A ground-state bootstrap for a spin-½ chain of period two with XIZ, ZZZ and ZZ terms

Each cell n ∈ ℤ has two spins ½, with Pauli matrices (Xₙ, Yₙ, Zₙ) and (X′ₙ, Y′ₙ, Z′ₙ), and

H = Σₙ [−X′ₙZ′ₙ₊₁ + 0.5 Z′ₙZₙ₊₁Z′ₙ₊₁ + 0.75 Z′ₙZₙ₊₁].

Without a trial state, bound ⟨Z′ₙZₙ₊₁⟩ and the energy per cell, e, in every translation-invariant ground state.

Bounds are rounded outwards (lower ones down, upper ones up). Widths and percentages come from the printed bounds.

A ground state is stationary and no local operator A can lower its energy, so ⟨[H, A]⟩ = 0 and ⟨A†[H, A]⟩ ≥ 0. For example,

[H, Xₙ] = 2i(0.75Z′ₙ₋₁Yₙ + 0.5Z′ₙ₋₁YₙZ′ₙ),
[H, Zₙ] = 0,
[H, X′ₙ] = 2i(0.75Y′ₙZₙ₊₁ − X′ₙ₋₁Y′ₙ + 0.5Z′ₙ₋₁ZₙY′ₙ + 0.5Y′ₙZₙ₊₁Z′ₙ₊₁),
[H, Z′ₙ] = 2i(Y′ₙZ′ₙ₊₁).

A semidefinite program over locally translation-invariant density matrices on five spins (ordered 1, 1′, 2, …) gives only ⟨Z′ₙZₙ₊₁⟩ ≥ −1. Each line adds one equation, or the real part of one inequality, rescaled and with its strings translated to the origin. It was picked for its gain and brevity, from up to 12 violated ones tried at that step. Its value at the previous optimum and the program's new bound follow. Any last steps that gained almost nothing are left out.
- A = X′₁X₂ − iX′₁Y₂: ⟨2X′₁Z′₂ − Z′₁Z₂Z′₂ + 2X′₁Z′₂Z₃ − Z′₁Z₂Z′₂Z₃⟩ ≥ 0 (was −1.00), and still ⟨Z′ₙZₙ₊₁⟩ ≥ −1.
- A = Y′₁Z₂: ⟨3X′₁ + 2X′₁Z′₂ + 4Z′₁Z₂Z′₂ − 4X′₁X′₂Z₃ + 2Z′₁Z₂X′₂Z₃⟩ = 0 (was −4.00), and now ⟨Z′ₙZₙ₊₁⟩ ≥ −0.958.
- A = Y′₁: ⟨3X′₁Z₂ − 4X′₁X′₂ + 4Z′₁Z′₂ + 2X′₁Z₂Z′₂ + 2Z′₁Z₂X′₂⟩ = 0 (was 3.50), and now ⟨Z′ₙZₙ₊₁⟩ ≥ −0.950.

Starting afresh from ⟨Z′ₙZₙ₊₁⟩ ≤ 1:
- A = 2X₂ − iZ′₁Y₂: ⟨8Z′₁ + 15Z′₁Z₂ − 4X′₁Z′₂ + 10Z′₁Z₂Z′₂⟩ ≤ −12 (was 15.00), and now ⟨Z′ₙZₙ₊₁⟩ ≤ −0.067.
- A = Y′₁Z₂: ⟨3X′₁ + 2X′₁Z′₂ + 4Z′₁Z₂Z′₂ − 4X′₁X′₂Z₃ + 2Z′₁Z₂X′₂Z₃⟩ = 0 (was −4.64), and now ⟨Z′ₙZₙ₊₁⟩ ≤ −0.143.
- A = Y′₁: ⟨3X′₁Z₂ − 4X′₁X′₂ + 4Z′₁Z′₂ + 2X′₁Z₂Z′₂ + 2Z′₁Z₂X′₂⟩ = 0 (was 1.04), and now ⟨Z′ₙZₙ₊₁⟩ ≤ −0.149.
- A = 2X₂ − X′₁X₂ − 2iZ′₁Y₂: ⟨3X′₁ − 8Z′₁ − 12Z′₁Z₂ + 12X′₁Z′₂ − 5Z′₁Z₂Z′₂ + 4X′₁X′₂Z₃ − 2Z′₁Z₂X′₂Z₃⟩ ≥ 12 (was 9.99), and now ⟨Z′ₙZₙ₊₁⟩ ≤ −0.160.

Starting afresh from e ≤ 1.535:
- A = X′₁ − iY′₁Z₂: ⟨2Z′₁ + 3Z′₁Z₂ − 6X′₁Z′₂ − 4X′₁Z₃ + 4Z′₁Z₂Z′₂ + 2Z′₁Z₂Z₃⟩ ≤ −3 (was 13.60), and now e ≤ 0.443.
- A = X₁Y′₁ + 2iY₁Y′₁ + 2Y₁Z′₁: ⟨22Z′₁ − 21Z′₁Z₂ + 28X′₁Z′₂ + 6Z′₁X′₂ − 8Z₁Z′₂ + 6Z₁Z′₁Z₂ − 8X′₁Z₂Z′₂ − 12Z′₁Z₂X′₂ − 9Z′₁Z₂Z′₂ − 8Z₁X′₁Z′₂ + 4Z₁Z′₁Z₂Z′₂⟩ ≥ 0 (was −55.08), and now e ≤ 0.235.
- A = 2X′₁X₂ + iY′₁X₂ + 2Y′₁Y₂: ⟨8X′₁ − 4Z′₁Z₂ − 28X′₁Z′₂ + 16X′₁Z₃ − 8X′₁Z₂Z′₂ + 9Z′₁Z₂Z′₂ − 8Z′₁Z₂Z₃ − 8X′₁Z′₂Z₃ + 4Z′₁Z₂Z′₂Z₃⟩ ≤ 0 (was 33.48), and now e ≤ 0.186.

The state may be averaged over complex conjugation and over the Pauli strings that commute with H, which settles many equations. With the remaining ones that fit the window (for single strings A within it), and the inequalities of all A on k adjacent spins, the bounds are as follows. Widths are those of e, relative to the estimate |e| ≈ 1.48835 from the trial state below.

spins | k | equations | ⟨Z′ₙZₙ₊₁⟩ | e | width / |e| | time
4 | 1 | 2 | −1 to 0.519 | −1.535 to 0.001 | 103% | 0.09 s
5 | 2 | 4 | −0.945 to −0.310 | −1.535 to −0.670 | 58% | 0.2 s
6 | 3 | 28 | −0.904 to −0.587 | −1.489 to −1.050 | 29% | 1 s
7 | 4 | 56 | −0.906 to −0.894 (unconverged) | −1.4895 to −1.4796 (unconverged) | 0.67% | 17 s

A matrix-product state of bond dimension 16 has ⟨Z′ₙZₙ₊₁⟩ = −0.9017 and proves e ≤ −1.48835. On seven spins:

conditions | ⟨Z′ₙZₙ₊₁⟩
equations only | −0.904 to 0.904
equations, k = 1 | −0.904 to 0.391
equations, k = 2 | −0.904 to −0.395
equations, k = 3 | −0.904 to −0.711
equations, k = 4 | −0.906 to −0.894 (unconverged)
e ≤ −1.48835 only | −0.914 to −0.884
equations, k = 4, e ≤ −1.48835 | −0.9029 to −0.9000 (unconverged)

Without a trial state, the best bounds are −0.904 ≤ ⟨Z′ₙZₙ₊₁⟩ ≤ −0.894 and −1.489 ≤ e ≤ −1.4796. They come from the first table's row for seven spins, except for the lower bound on ⟨Z′ₙZₙ₊₁⟩ and the lower bound on e, from the first table's row for six spins. The programs' certificates are not printed.